Symmetry sectors of spinless fermions on a triangle with a tail

The bonds ⟨ij⟩ are 1–2, 1–3, 2–3, 3–4. N fermions have H = Σ [V nᵢnⱼ − t(cᵢ†cⱼ + cⱼ†cᵢ)]. Enclose the lowest eigenvalue E₀, and find its symmetry, for
  (a) N = 2; t = −2 on 3–4 and −1 elsewhere; V = 4
  (b) N = 2; t = 3; V = −1
  (c) N = 2; t = −2 on 1–2, 3 on 3–4 and 1 elsewhere; V = −1 on 1–2, 3–4 and 4 elsewhere
  (d) N = 2; t = 1; V = 6 on 1–2, −1 on 3–4 and 3 elsewhere

Bounds are rounded outwards (lower ones down, upper ones up), and the distance from E₀ to the levels of any other sector is rounded down.

(a) Label each site by its occupation, and order the creation operators by site. A symmetry relabels them, and reordering gives a sign. Split the 6 states by their sign under the site swap (1 2). In a sector, the amplitudes of a few configurations fix the rest, and each row below gives Hψ at one of them.

Sector (+), on 1010, 1001, 0011: [[5, 2, 0], [2, 1, 1], [0, 2, 4]]. Its characteristic polynomial is x³ − 10x² + 23x + 6 = (x − 6)(x² − 4x − 1). The lowest root is 2 − √5 ≈ −0.2361.

Sector (−), on 1100, 1010, 1001: [[4, 2, 0], [1, 3, 2], [0, 2, −1]]. Its polynomial is x³ − 6x² − x + 26. At x = −1.89 − u, it is −(u³ + 11.67u² + 32.3963u + 0.293…), which has no zero for u ≥ 0, and at x = −1.88 it has the other sign, about 0.029. So the lowest root lies between −1.89 and −1.88.

So −1.89 ≤ E₀ ≤ −1.88, in sector (−). Every level of the other sector is at least 1.64 higher. A bound from the fully symmetric sector alone would have been false.

(b) Split the 6 states by their sign under the site swap (1 2).

Sector (+), on 1010, 1001, 0011: [[−4, −3, 0], [−3, −3, −3], [0, −6, −1]]. Its polynomial is x³ + 8x² − 8x − 69 = (x + 3)(x² + 5x − 23). The lowest root is −5/2 − 3√13/2 ≈ −7.9083.

Sector (−), on 1100, 1010, 1001: [[−1, −6, 0], [−3, 2, −3], [0, −3, 3]]. Each diagonal entry, less the sizes of the rest of its row, gives the start of a Gershgorin disc: −7, −4, 0. So no level is below −7.

So E₀ = −5/2 − 3√13/2 ≈ −7.9083, in sector (+). Every level of the other sector is at least 0.90 higher.

(c) Split the 6 states by their sign under the site swap (1 2).

Sector (+), on 1010, 1001, 0011: [[6, −3, 0], [−3, 2, −1], [0, −2, −1]]. Gershgorin's discs start at 3, −2, −3. So no level is below −3.

Sector (−), on 1100, 1010, 1001: [[−1, −2, 0], [−1, 2, −3], [0, −3, −2]]. Its polynomial is x³ + x² − 15x − 17. At x = −3.78 − u, it is −(u³ + 10.34u² + 20.3052u + 0.0217…), and at x = −3.77 it is about 0.18. So the lowest root lies between −3.78 and −3.77.

So −3.78 ≤ E₀ ≤ −3.77, in sector (−). Every level of the other sector is at least 0.77 higher. A bound from the fully symmetric sector alone would have been false.

(d) Split the 6 states by their sign under the site swap (1 2).

Sector (+), on 1010, 1001, 0011: [[2, −1, 0], [−1, −1, −1], [0, −2, −1]]. Its polynomial is x³ − 6x + 1. At x = −2.53 − u, it is −(u³ + 7.59u² + 13.2027u + 0.0142…), and at x = −2.52 it is about 0.12. So the lowest root lies between −2.53 and −2.52.

Sector (−), on 1100, 1010, 1001: [[6, −2, 0], [−1, 4, −1], [0, −1, 1]]. Gershgorin's discs start at 4, 2, 0. So no level is below 0.

So −2.53 ≤ E₀ ≤ −2.52, in sector (+). Every level of the other sector is at least 2.52 higher.